Ground state of a quantum graph with two independent loops and ten Dirichlet ends

The wires are AB, AC, BC, BD, BE, DF, EK, FG, FH, GI, GJ, HK, JL, AO, CO, DO, EO, GO, HO, JO, KO, LO, LO of length 1. On each, the Hamiltonian is −d²/dx². At an end marked O, ψ = 0. At the vertices A to L, ψ is continuous and its outgoing slopes add up to zero. Bound the lowest level λ₁.

Bounds are rounded outwards (lower ones down, upper ones up), and the tabulated energies are rounded up. Gaps come from the printed bounds.

The total length is 23, and cutting GI would isolate a part from O, so rearrangement onto an interval with one free end gives λ₁ ≥ π²/2116 ≥ 0.00466.

The torsion function w solves −w″ = 1. Its vertex values, named after the vertices, obey Σ(own − neighbour's)/ℓ = Σℓ/2, summed over a vertex's wires, of lengths ℓ:

6A − 2B − 2C = 3
−A + 4B − C − D − E = 2
−2A − 2B + 6C = 3
−2B + 6D − 2F = 3
−2B + 6E − 2K = 3
−2D + 6F − 2G − 2H = 3
−F + 4G − I − J = 2
−2F + 6H − 2K = 3
−2G + 2I = 1
−2G + 6J − 2L = 3
−2E − 2H + 6K = 3
−2J + 6L = 3

So (A, B, C, D, E, F, G, H, I, J, K, L) = (708, 894, 708, 781, 683, 927, 784, 694, 958, 555, 633, 359)/348.

wire | ℓ | w, with x from the first end | maximum | ∫w | ∫w²
AB | 1 | 59/29 + 30x/29 − x²/2 | 2.569 at B | 2.385 | 5.7137
AC | 1 | 59/29 + x/2 − x²/2 | 2.159 at x = 1/2 | 2.118 | 4.4865
BC | 1 | 149/58 − x/29 − x²/2 | 2.569 at B | 2.385 | 5.7137
BD | 1 | 149/58 + 61x/348 − x²/2 | 2.584 at x = 61/348 | 2.490 | 6.2100
BE | 1 | 149/58 − 37x/348 − x²/2 | 2.569 at B | 2.349 | 5.5505
DF | 1 | 781/348 + 80x/87 − x²/2 | 2.667 at x = 80/87 | 2.537 | 6.4542
EK | 1 | 683/348 + 31x/87 − x²/2 | 2.026 at x = 31/87 | 1.974 | 3.9003
FG | 1 | 309/116 + 31x/348 − x²/2 | 2.668 at x = 31/348 | 61/24 | 6.4755
FH | 1 | 309/116 − 59x/348 − x²/2 | 2.664 at F | 2.412 | 5.8582
GI | 1 | 196/87 + x − x²/2 | 2.753 at I | 75/29 | 6.7107
GJ | 1 | 196/87 − 55x/348 − x²/2 | 2.253 at G | 2.007 | 4.0663
HK | 1 | 347/174 + 113x/348 − x²/2 | 2.047 at x = 113/348 | 1.990 | 3.9638
JL | 1 | 185/116 − 11x/174 − x²/2 | 1.595 at J | 1.397 | 1.9782
AO | 1 | 59/29 − 89x/58 − x²/2 | 59/29 at A | 1.101 | 1.5576
CO | 1 | 59/29 − 89x/58 − x²/2 | 59/29 at C | 1.101 | 1.5576
DO | 1 | 781/348 − 607x/348 − x²/2 | 2.244 at D | 1.205 | 1.8742
EO | 1 | 683/348 − 509x/348 − x²/2 | 1.963 at E | 1.065 | 1.4559
GO | 1 | 196/87 − 305x/174 − x²/2 | 2.253 at G | 1.210 | 1.8879
HO | 1 | 347/174 − 130x/87 − x²/2 | 1.994 at H | 1.080 | 1.5002
JO | 1 | 185/116 − 127x/116 − x²/2 | 1.595 at J | 0.881 | 0.9891
KO | 1 | 211/116 − 153x/116 − x²/2 | 1.819 at K | 0.993 | 1.2628
LO | 1 | 359/348 − 185x/348 − x²/2 | 1.032 at L | 0.599 | 0.4490
LO | 1 | 359/348 − 185x/348 − x²/2 | 1.032 at L | 0.599 | 0.4490

For a positive function, the least value of −w″/w is a lower bound (Barta), so λ₁ ≥ 1/max w ≥ 0.3632. As a trial state, w gives λ₁ ≤ ∫w/∫w² ≈ 39.006/80.065, at most 0.4872.

Grounding one more vertex (ψ = 0 there) gives a lowest level of at most λ₂. The new torsion function peaks at 2.681 for A, 2.557 for B, 2.681 for C, 2.364 for D, 2.653 for E, 2.143 for F, 2.401 for G, 2.407 for H, 2.508 for I, 2.528 for J, 2.614 for K and 2.602 for L. With F grounded it has A = 29/16, B = 17/8, C = 29/16, D = 29/24, E = 5/3, G = 26/21, H = 23/24, I = 73/42, J = 17/14, K = 11/8, L = 19/21 and peaks on AB and on BC, so Barta gives λ₂ ≥ 0.466.

With more digits, the energy of w is 39.0057/80.0649 ≈ 0.487176, and its variance is 23/80.0649 − 0.487176² ≈ 0.04993. Temple's inequality needs λ₂ above that energy, so 0.466 is of no use with w. Each further step solves −v″ = w and replaces w by v. The table gives its energy and variance, and Temple's bound both with λ₂ ≥ 0.466 and with λ₂ ≥ 0.695, which an exact count of levels proves.

step | upper | variance | lower, with 0.466 | with 0.695 | smaller gap/upper | time so far
1 | 0.4872 | 0.04993 | no bound | 0.2469 | 49% | 1 ms
2 | 0.4742 | 0.0012 | no bound | 0.4687 | 1.2% | 4 ms
3 | 0.47322 | 0.000108 | no bound | 0.47273 | 0.10% | 8 ms
4 | 0.4731162 | 1.32×10⁻⁵ | no bound | 0.473056 | 0.013% | 10 ms